Casimir bounds for spins 2 on a trivalent cage of 4 triangles and 6 hexagons

All 16 sites have spin s = 2. H = Σ J Sᵢ·Sⱼ over 24 bonds:
J = 2 on 1–2, 1–7, 2–4, 4–5, 5–11, 7–8, 8–9, 9–15, 11–12, 12–13, 13–14, 14–15
J = 1 on 1–16, 2–3, 3–4, 3–13, 5–6, 6–7, 6–8, 9–10, 10–11, 10–12, 14–16, 15–16
Bound E₀, the lowest of its 1.5×10¹¹ energies, by splitting H into solvable pieces.

Bounds, including those in the coupled state's steps, are rounded outwards (lower ones down, upper ones up). Gaps, the slack and its shares come from the printed numbers.

If H is a sum of pieces, E₀ is at least the sum of their lowest eigenvalues. S(A) sums the spins on the sites A, so S(A)² = Σ s(s+1) + 2Σ Sᵢ·Sⱼ. Two such spins of sizes a and b, coupled to c (written a ⊗ b → c), have S(A)·S(B) = [c(c+1) − a(a+1) − b(b+1)]/2. Images are under the 4 symmetries generated by (1 5 13 9)(2 11 14 8)(3 10 16 6)(4 12 15 7).

Minimizing each bond, E₀ ≥ −12×2×2×(2 + 1) − 12×2×(2 + 1) = −216. That would need S₁·S(2,7,16) = −3×6 = −18, below its minimum −14.

A star is a site with some of its neighbours. A linear program shares the couplings among stars:
  S₁·S(2,7,16) ≥ −2×(6 + 1) = −14; likewise S₅·S(4,6,11), S₉·S(8,10,15) and S₁₃·S(3,12,14)
  S₂·S(1,3,4) ≥ −2×(6 + 1) = −14; likewise S₈·S(6,7,9), S₁₁·S(5,10,12) and S₁₄·S(13,15,16)
  S₄·S(2,3,5) ≥ −2×(6 + 1) = −14; likewise S₇·S(1,6,8), S₁₂·S(10,11,13) and S₁₅·S(9,14,16)
Pairs in several pieces get their full J: 2×1 = 2 on 1–2, 1–7, 2–4 (and pairs equivalent by symmetry). So E₀ ≥ −4×14 − 4×14 − 4×14 = −168. No weights do better: ⟨Sᵢ·Sⱼ⟩ = −6 on 1–2, 3–4, 5–11, 6–7, 8–9, 10–12, 13–14, 15–16; −4 on 1–7, 1–16, 2–3, 2–4, 3–13, 4–5, 5–6, 6–8, 7–8, 9–10, 9–15, 10–11, 11–12, 12–13, 14–15, 14–16 obeys all such inequalities at this energy. But it makes S(2,3,4)² = 18 + 2×(−2×4 − 6) = −10, below its minimum 0.

Adding triangles:
  S₁·S(2,7,16) ≥ −2×(6 + 1) = −14; likewise S₅·S(4,6,11), S₉·S(8,10,15) and S₁₃·S(3,12,14)
  0.5 S₁·S(2,7) ≥ −0.5×2×(4 + 1) = −5; likewise S₅·S(4,11), S₉·S(8,15) and S₁₃·S(12,14)
  0.5 S₂·S(1,4) ≥ −0.5×2×(4 + 1) = −5; likewise S₈·S(7,9), S₁₁·S(5,12) and S₁₄·S(13,15)
  0.5 S(2,3,4)² ≥ 0; likewise S(6,7,8)², S(10,11,12)² and S(14,15,16)²
  0.5 S₄·S(2,5) ≥ −0.5×2×(4 + 1) = −5; likewise S₇·S(1,8), S₁₂·S(11,13) and S₁₅·S(9,14)
Pairs in several pieces get their full J: 1 + 2×0.5 = 2 on 1–2, 1–7, 2–4 (and pairs equivalent by symmetry). Subtract the squares' s(s+1) terms, 6×6 = 36. So E₀ ≥ −4×14 − 4×5 − 4×5 − 4×5 − 36 = −152.

S(A)², S(B)² and S(A)·S(B) commute, so mixed pieces are solvable too, bonded or not:
  S₁·S(2,7,16) ≥ −2×(6 + 1) = −14; likewise S₅·S(4,6,11), S₉·S(8,10,15) and S₁₃·S(3,12,14)
  S₁·S(2,7) ≥ −2×(4 + 1) = −10; likewise S₅·S(4,11), S₉·S(8,15) and S₁₃·S(12,14)
  S₃·S(2,4) + S(2,4)² is least at 2 ⊗ 1 → 1: (−3) + 2 = −1 [4 images]
Pairs in several pieces get their full J: 2×1 = 2 on 1–2, 1–7 (and pairs equivalent by symmetry). Subtract the squares' s(s+1) terms, 8×6 = 48. So E₀ ≥ −4×14 − 4×10 − 4×1 − 48 = −148.

Any state's mean energy bounds E₀ from above. A collinear state with 2, 3, 5, 7, 9, 12, 14, 16 down frustrates 2–3, 6–8, 10–11, 14–16 and gives −12×8 − 8×4 + 4×4 = −112. In a coupled state Sᵢ acts as gᵢS(A) (projection theorem), with g = 1 at first. Joining A to B adds the energy K times the product S(A)·S(B), where K = Σ J gᵢgⱼ over the bonds between them:
  Align S(3,12,14) to 6: g = 1/3.
  Align S(4,6,11) to 6: g = 1/3.
  S(4,6,11) with S₅, 6 ⊗ 2 → 4: product (20 − 42 − 6)/2 = −14, K = 2×2×(1/3) + 1×(1/3) = 5/3, energy −70/3; g scales by (42 − 14)/20 = 7/5 and −2/5.
  S(3,12,14) with S₁₃, 6 ⊗ 2 → 4: product (20 − 42 − 6)/2 = −14, K = 1×(1/3) + 2×2×(1/3) = 5/3, energy −70/3; g scales by (42 − 14)/20 = 7/5 and −2/5.
  S₁ with S(4,5,6,11), 2 ⊗ 4 → 6: product (42 − 6 − 20)/2 = 8, K = 0, energy 0; g scales by (6 + 8)/42 = 1/3 and 2/3.
  S(1,4,5,6,11) with S₂, 6 ⊗ 2 → 4: product (20 − 42 − 6)/2 = −14, K = 2×(1/3) + 2×(14/45) = 58/45, energy −812/45; g scales by (42 − 14)/20 = 7/5 and −2/5.
  S(3,12,13,14) with S₉, 4 ⊗ 2 → 6: product (42 − 20 − 6)/2 = 8, K = 0, energy 0; g scales by (20 + 8)/42 = 2/3 and 1/3.
  S(3,9,12,13,14) with S₁₀, 6 ⊗ 2 → 4: product (20 − 42 − 6)/2 = −14, K = 1×(1/3) + 1×(14/45) = 29/45, energy −406/45; g scales by (42 − 14)/20 = 7/5 and −2/5.
  S(1,2,4,5,6,11) with S₈, 4 ⊗ 2 → 6: product (42 − 20 − 6)/2 = 8, K = 1×(98/225) = 98/225, energy 784/225; g scales by (20 + 8)/42 = 2/3 and 1/3.
  S(1,2,4,5,6,8,11) with S₇, 6 ⊗ 2 → 4: product (20 − 42 − 6)/2 = −14, K = 2×(14/45) + 1×(196/675) + 2×(1/3) = 1066/675, energy < −22.109; g scales by (42 − 14)/20 = 7/5 and −2/5.
  S(1,2,4…8,11) with S₁₅, 4 ⊗ 2 → 6: product (42 − 20 − 6)/2 = 8, K = 0, energy 0; g scales by (20 + 8)/42 = 2/3 and 1/3.
  S(3,9,10,12,13,14) with S₁₆, 4 ⊗ 2 → 6: product (42 − 20 − 6)/2 = 8, K = 1×(98/225) = 98/225, energy 784/225; g scales by (20 + 8)/42 = 2/3 and 1/3.
  S(1,2,4…8,11,15) with S(3,9,10,12,13,14,16), 6 ⊗ 6 → 0: product (0 − 42 − 42)/2 = −42, K > 0.89401, energy < −37.548.
So E₀ ≤ −2×70/3 − 812/45 − 406/45 + 2×784/225 − 22.109 − 37.548 < −126.42, with S = 0.

method | certified E₀ | relative gap to −132.12
24 bonds | ≥ −216.00 | 63%
+ 64 stars | ≥ −168.00 | 27%
+ 4 triangles | ≥ −152.00 | 15%
12 pieces as above | ≥ −148.00 | 12%
SDP, ⟨O†O⟩ ≥ 0 for O linear in the spins (32 moments, <0.1 s) | ≥ −169.45 | 28%
SDP, O quadratic (1872 moments, 6 s) | ≥ −134.12 | 1.5%
collinear | ≤ −112.00 | 15%
coupled | ≤ −126.42 | 4.3%
matrix-product state (80 multiplets kept, S = 0, 6 s) | ≤ −132.12 | 0

Uncertified ⟨Sᵢ·Sⱼ⟩, averaged over images, in the matrix-product state (coupled state in brackets): −4.67 (−4.52) on 1–2, −4.46 (−4.51) on 1–7, −4.23 (−4.52) on 1–16, 1.45 (3.26) on 2–3, −4.37 (−4.10) on 2–4, −3.25 (−4.10) on 3–4. The last split's slack, −132.12 + 148 = 15.88, divides among its pieces by how far their means in that state (from unrounded correlations) exceed their minima:
piece | mean | minimum | share with images
S₃·S(2,4) + S(2,4)² | 1.44 | −1 | 61%
S₁·S(2,7) | −9.12 | −10 | 22%
S₁·S(2,7,16) | −13.35 | −14 | 16%
Rounding makes the shares total 99%.